Handy–Bessis bounds for a linear rotor in the potential 12 cos θ + 6 cos²θ − cos⁴θ, with M = 1

A linear rigid rotor at an angle θ to a field has H = J² + V, with V = 12 cos θ + 6 cos²θ − cos⁴θ, in units of its rotational constant. Its angular momentum about the field is M = 1, and J is not truncated. Bound the lowest level of this sector, E₀.

Bounds, including derived ones, are rounded outwards (lower ones down, upper ones up). Widths come from the printed numbers.

Let z = cos θ, with a prime for d/dz. The lowest state has no node, so μₜ = ∫zᵗ Gψ dz, with G = (1 − z²)^(1/2), are the moments of a positive measure. For a test function Gh, (H − E)Gh = GR with
  R = (z² − 1)h″ + 4zh′ + (−z⁴ + 6z² + 12z + 2 − E)h.
At E = E₀, ∫GRψ dz = 0. Taking h = zᵗ gives
  −μₜ₊₄ + 6μₜ₊₂ + 12μₜ₊₁ + [(t + 1)(t + 2) − E]μₜ − t(t − 1)μₜ₋₂ = 0
With μ₀ = 1, in terms of E, μ₁, μ₂ and μ₃,
  μ₄ = 2 − E + 12μ₁ + 6μ₂
  μ₅ = 6μ₁ − Eμ₁ + 12μ₂ + 6μ₃
  μ₆ = 10 − 6E + 72μ₁ + 48μ₂ − Eμ₂ + 12μ₃
  μ₇ = 24 − 12E + 174μ₁ − 6Eμ₁ + 144μ₂ + 56μ₃ − Eμ₃

Their Hankel matrix must be positive, also when weighted by 1 − z². For instance,
  μ₂μ₄ − μ₃² = 2μ₂ − Eμ₂ + 12μ₁μ₂ + 6μ₂² − μ₃² ≥ 0
Where that fails, some h has R > 0, which the integral above forbids at E₀. At E = −0.7,
  h = z² − 1.4z + 0.76
  h′ = 2z − 1.4
  h″ = 2
  R = −z⁶ + 1.4z⁵ + 5.24z⁴ + 3.6z³ + 0.46z² − 0.26z + 0.052
R is positive for −1 < z < 1. As h > 0 too, the local energy E + R/h exceeds E, and E₀ > −0.7 (Barta).
At E = −0.2,
  h = −z² + 1.8z − 0.7
  h′ = −2z + 1.8
  h″ = −2
  R = z⁶ − 1.8z⁵ − 5.3z⁴ − 1.2z³ + 5.2z² + 2.76z + 0.46
R is positive for −1 < z < 1, with minimum 0.092 at z ≈ −0.276. Here h changes sign at z ≈ 0.568. Kept only where h < 0, so that hR < 0, the test function is a trial state of energy below E, so E₀ < −0.2.
At E = −0.57,
  h = z⁴ + 2z³ − 15z² + 23.2z − 11.65
  h′ = 4z³ + 6z² − 30z + 23.2
  h″ = 12z² + 12z − 30
  R = −z⁸ − 2z⁷ + 21z⁶ + 0.8z⁵ − 23.78z⁴ + 0.34z³ + 7.95z² + 0.624z + 0.0595
R is positive for −1 < z < 1, with minimum 0.047 at z ≈ −0.0397. Here h < 0, so the local energy E + R/h is below E, and E₀ < −0.57.
The table has the best bounds found as more moments are used, each with an exactly checked h. Diagonalization guides the search for E. The interval's width is relative to the first excitation energy in this sector, E₁ − E₀ ≈ 7.65.

moments up to | matrix size | E₀ | width | seconds
z⁴ | 3 | [−5.1, 19.1] | 3.2 | 0.03
z⁶ | 4 | [−0.68, −0.30] | 0.050 | 0.04
z⁸ | 5 | [−0.613, −0.576] | 0.0048 | 0.04
z¹⁰ | 6 | [−0.5890, −0.5873] | 2.2×10⁻⁴ | 0.05
z¹² | 7 | [−0.588398, −0.588372] | 3.4×10⁻⁶ | 0.06
z¹⁴ | 8 | [−0.5883830, −0.5883807] | 3.0×10⁻⁷ | 0.07

With moments up to z⁶: without the matrix weighted by 1 − z², only E₀ ≤ 27.3 is found.

Perturbation theory about the free rotor multiplies its lowest state by 1 + h₁ + h₂ + …, with
  h₁ = (−420z − 78z² + 5z⁴)/140
  h₂ = (439500600z + 1493454528z² + 520027200z³ + 43174500z⁴ − 34927200z⁵ − 5649700z⁶ + 165375z⁸)/407484000
Its partial sums, of the terms as rounded, compare with the best bounds on E₀ as follows.

order | energy term | sum | (sum − nearer bound)/(E₁ − E₀)
0 and 1 | 109/35 ≈ 3.114 | 3.114 | 0.48
2 | ≈ −7.330 | −4.216 | −0.47
3 | ≈ 3.967 | −0.249 | 0.044
4 | ≈ 5.534 | 5.285 | 0.77
5 | ≈ −12.009 | −6.724 | −0.80
6 | ≈ −4.806 | −11.530 | −1.4

Let E* be the lowest level for M = 2. With test functions (1 − z²) h,
  R = (z² − 1)h″ + 6zh′ + (−z⁴ + 6z² + 12z + 6 − E)h
  −μₜ₊₄ + 6μₜ₊₂ + 12μₜ₊₁ + [(t + 2)(t + 3) − E]μₜ − t(t − 1)μₜ₋₂ = 0
  μ₄ = 6 − E + 12μ₁ + 6μ₂
  μ₅ = 12μ₁ − Eμ₁ + 12μ₂ + 6μ₃
  μ₆ = 34 − 6E + 72μ₁ + 56μ₂ − Eμ₂ + 12μ₃
At E = 4.38,
  h = z² − 2z + 1.27
  h′ = 2z − 2
  h″ = 2
  R = −z⁶ + 2z⁵ + 4.73z⁴ − 0.76z² + 0.0574
R is positive for −1 < z < 1, with minimum 0.021 at z ≈ −0.317. Also h > 0, so E* > 4.38.
At E = 4.6,
  h = −z² + 2.3z − 1.35
  h′ = −2z + 2.3
  h″ = −2
  R = z⁶ − 2.3z⁵ − 4.65z⁴ + 1.8z³ + 4.1z² + 0.82z + 0.11
R is positive for −1 < z < 1, with minimum 0.066 at z ≈ −0.111. Here h < 0, so the local energy E + R/h is below E, and E* < 4.6.
Moments up to z¹⁴ put E* in [4.44359831, 4.44359883], and E* − E₀ in [5.03197901, 5.03198183].